A moment hierarchy for Mn₈ as a cubane with a dangling site on each vertex

Sites 1, 2, 3, 4 are Mn²⁺ (s = 5/2); sites 5, 6, 7, 8 are Mn³⁺ (s = 2). H = Σ J Sᵢ·Sⱼ over 10 bonds (model values, cm⁻¹):
J = 2 on 1–2, 1–3, 1–4, 2–3, 2–4, 3–4
J = −2 on 1–5, 2–6, 3–7, 4–8
It has 810,000 states and 24 site symmetries. Enclose its ground-state energy E₀.

Bounds are rounded outwards (lower ones down, upper ones up). Gaps and percentages come from the printed bounds.

Luttinger–Tisza. As a matrix, J + diag(μ) ⪰ 0 for μ = 3.66 on {1,2,3,4} and 2.42 on {5,6,7,8}. Then H + ½Σ μSᵢ² is a sum of squares, and E₀ ≥ −½Σ μ s(s+1) = −½(4×3.66×8.75 + 4×2.42×6) ≥ −93.090. With s² instead, unentangled states have ⟨H⟩ ≥ −65.110.

Or split H into solvable pieces and their symmetry images, and add up the minima. S(A) sums the spins on the sites A:
  S(1,2,3,4)² ≥ 0
  −2 S₁·S₅ ≥ −2×(5/2)×2 = −10; likewise S₂·S₆, S₃·S₇ and S₄·S₈
Subtract the squares' s(s+1) terms, 4×8.75 = 35. So E₀ ≥ −4×10 − 35 = −75. Luttinger–Tisza's optimum would make −2 S₁·S₅ ≈ −14.5, below its minimum.

From above, couple spins of sizes a and b to c (a ⊗ b → c), step by step. In a coupled state Sᵢ acts as gᵢS(A) (projection theorem), with g = 1 at first. Joining A to B adds the energy K times the product S(A)·S(B), where K = Σ J gᵢgⱼ over the bonds between them:
  Align S(1,4,5,8) to 9: g = 2/9 for s = 2 and 5/18 for s = 5/2, inner bonds 2×6.25 − 2×2×5 = −7.5.
  Align S(2,3,6,7) to 9: g = 2/9 for s = 2 and 5/18 for s = 5/2, inner bonds 2×6.25 − 2×2×5 = −7.5.
  S(1,4,5,8) with S(2,3,6,7), 9 ⊗ 9 → 0: product (0 − 90 − 90)/2 = −90, K = 4×2×(5/18)×(5/18) = 50/81, energy −500/9.
So E₀ ≤ −2×7.5 − 500/9 = −635/9, with S = 0.

Matrix-product states of spin 0 keeping 10 and 30 multiplets (0.4 s) certify E₀ ≤ −71.401 and −71.401. From below, minimize ⟨H⟩ over moments that obey ⟨O†O⟩ ≥ 0 for O in a growing span of operators, and two commutator conditions that any ground state meets. Quadratics are Sᵢ·Sⱼ, Sᵢ×Sⱼ and the symmetric traceless tensors SᵢᵃSⱼᵇ (also with i = j). Gaps are relative to the best trial energy, −71.401:
  the identity and the 8 spins, which is Luttinger–Tisza with the best μ (4 moments, <0.1 s): E₀ ≥ −92.966, gap 30%
  + quadratics on the 10 bonds (20 moments, <0.1 s): E₀ ≥ −71.514, gap 0.16%
  + quadratics on 22 pairs within distance 2 (31 moments, <0.1 s): E₀ ≥ −71.490, gap 0.12%
  + quadratics on all 28 pairs (36 moments, 0.1 s): no gain at this precision
  + ⟨[H, Sᵢ·Sⱼ×Sₖ]⟩ = 0 (36 moments, <0.1 s): no gain at this precision
  + ⟨[O†, [H, O]]⟩ ≥ 0 (36 moments, 0.3 s): E₀ ≥ −71.486, gap 0.12%
  + Sᵢ(Sⱼ·Sₖ) and Sᵢ·Sⱼ×Sₖ on connected sites (94 moments, 0.3 s): E₀ ≥ −71.436, gap 0.049%
So −8.9295 ≤ E₀/8 ≤ −8.9251. Entanglement gains at least −65.11 + 71.401 = 6.291 cm⁻¹, and the enclosure's width, 0.035, is 0.56% of that.

The quadratics gain 21.476 in reaching −71.490. That bound falls to −74.793 (15% of the gain lost) without Sᵢ·Sⱼ, falls to −88.506 (79% of the gain lost) without Sᵢ×Sⱼ and barely changes without the tensors.

Uncertified mean ⟨Sᵢ·Sⱼ⟩ in the last relaxation (trial state in brackets):
  distance 1: −2.67 (−2.67) on 6 pairs like 1–2, 4.92 (4.92) on 4 pairs like 1–5
  distance 2: −1.89 (−1.89) on 12 pairs like 1–6
  distance 3: −1.75 (−1.75) on 6 pairs like 5–6
The pieces' gap of 5.0% arises as the trial state's unrounded correlations give S(1,2,3,4)² ≈ 3.0 against 0 and −2 S₁·S₅ ≈ −9.85 against −10.

With ⟨H⟩ at most the trial energy, quadratics and commutators certify that in any ground state ⟨Sᵢ·Sⱼ⟩, averaged over the 4 pairs like 1–5, is in [4.9, 4.95], out of [−7, 5]. Likewise S(S+1) ≤ 0.7, so the total spin is 0.